Umbrella motion of diiodoalumane

Let x measure the pyramidal distortion at Al in diiodoalumane (SMILES [I][AlH][I]), as mass-weighted distance from planarity along a relaxed path, in units of 1.3 √u Å. In cm⁻¹, on the whole line,

H = −9.97 d²/dx² + V, V = 4041x² − 1745x⁴ + 373x⁶.

V was fitted to MP2/def2-TZVPP energies for |x| ≤ 1.6 (rms error 8 cm⁻¹); the rounded numbers define H. Bound the lowest even and odd levels, E₀ and E₁, and their difference δ. All claims are about this model, not about experiment.

Bounds, including derived ones and any figure marked "at most", are rounded outwards (lower ones down, upper ones up). Widths, ratios and the percentage come from the printed numbers.

V has a single minimum, at x = 0, with harmonic quantum 401.4. A tangent to V as a function of x² is an oscillator that lies under it:

V ≈ −0.24 + 2000.2x² + (0.0432 + 373x²)(x² − 2.3392)².

Dropping the last term gives E₀ ≥ 140.9, from −0.24 + √(9.97·2000.2). That falls short of the best upper bound below by 29% of the zero-point energy, 197.5. The tangent at x² = 2.3392 gives E₁ ≥ 423.4, from −0.24 + 3√(9.97·2000.2).

Bazley and Fox keep part of what was dropped: R² ≥ RPR for any projector P. For that take

V = −5454.636 + 3975.59x² + (567.6 + 373x²)(x² − 3.1)².

Its oscillator has states |n⟩ at −5454.636 + 199.090(2n + 1), and R = x² − 3.1 has ⟨n|R|n⟩ = 0.02504(2n + 1) − 3.1 and ⟨n + 2|R|n⟩ = 0.02504√((n + 1)(n + 2)). The rest of V is 567.6R² + 373(xR)². With P on the first N states of a given parity (in the last square, on x times those), only finitely many levels move. For N = 1, R|0⟩ = −3.075|0⟩ + 0.03541|2⟩ and xR|1⟩ = −0.4786|0⟩ − 0.6601|2⟩ + 0.01941|4⟩, so the even block is

[196.8, 56.0, −3.5; 56.0, −4295.9, −4.8; −3.5, −4.8, −3662.7],

with lowest eigenvalue at least −4297; the first unmoved even level is −2866. The smaller of the two bounds E₀, and is still below the tangent bound. Upper ends in the table are Ritz values in the same N + 2 states.

N | E₀ | E₁ | δ | width/final δ | time
1 | [−4297, 198] | [−3909, 586] | [−4107, 4883] | 23 | 6 ms
2 | [−3369, 198] | [−2990, 586] | [−3188, 3955] | 18 | 7 ms
3 | [−2468, 198] | [−2095, 586] | [−2293, 3054] | 14 | 9 ms
4 | [−1592, 198] | [−1224, 586] | [−1422, 2178] | 9.3 | 10 ms
5 | [−740, 198] | [−376, 586] | [−574, 1326] | 4.9 | 9 ms
6 | [88, 198] | [450, 586] | [252, 498] | 0.63 | 10 ms
7 | [197.457223395, 197.457223396] | [585.662649632, 585.662649634] | [388.20542, 388.20543] | 2.6×10⁻⁸ | 9 ms
8 | [197.457223395, 197.457223396] | [585.662649633, 585.662649634] | [388.20542, 388.20543] | 2.6×10⁻⁸ | 10 ms

The two brackets separate at N = 6. At N = 4 the lower bound on E₀ is off by at most 1800 and the upper one by at most 0.55. The last row also gives E₂ in [960.18336, 960.18337] and E₃ in [1320.4796, 1320.4797]. So the fundamental of diiodoalumane is 0.9671 times the harmonic one, and the next spacing, in [374.520710, 374.520721], is provably smaller than δ.

With the same V and other masses, and R chosen afresh for each:

change | kinetic coefficient | N | E₀ | δ | lower end/388.20542
D for H throughout | 7.13 | 7 | [167.411, 167.412] | [330.05, 330.06] | 0.850
T for H throughout | 5.88 | 7 | [152.226, 152.227] | [300.53, 300.54] | 0.774

Gaps and ratios use the printed bounds unless stated. Intermediate decimals and uncertified values are each rounded from full precision. The final bounds are the row N = 8, and the worked block is the row N = 1.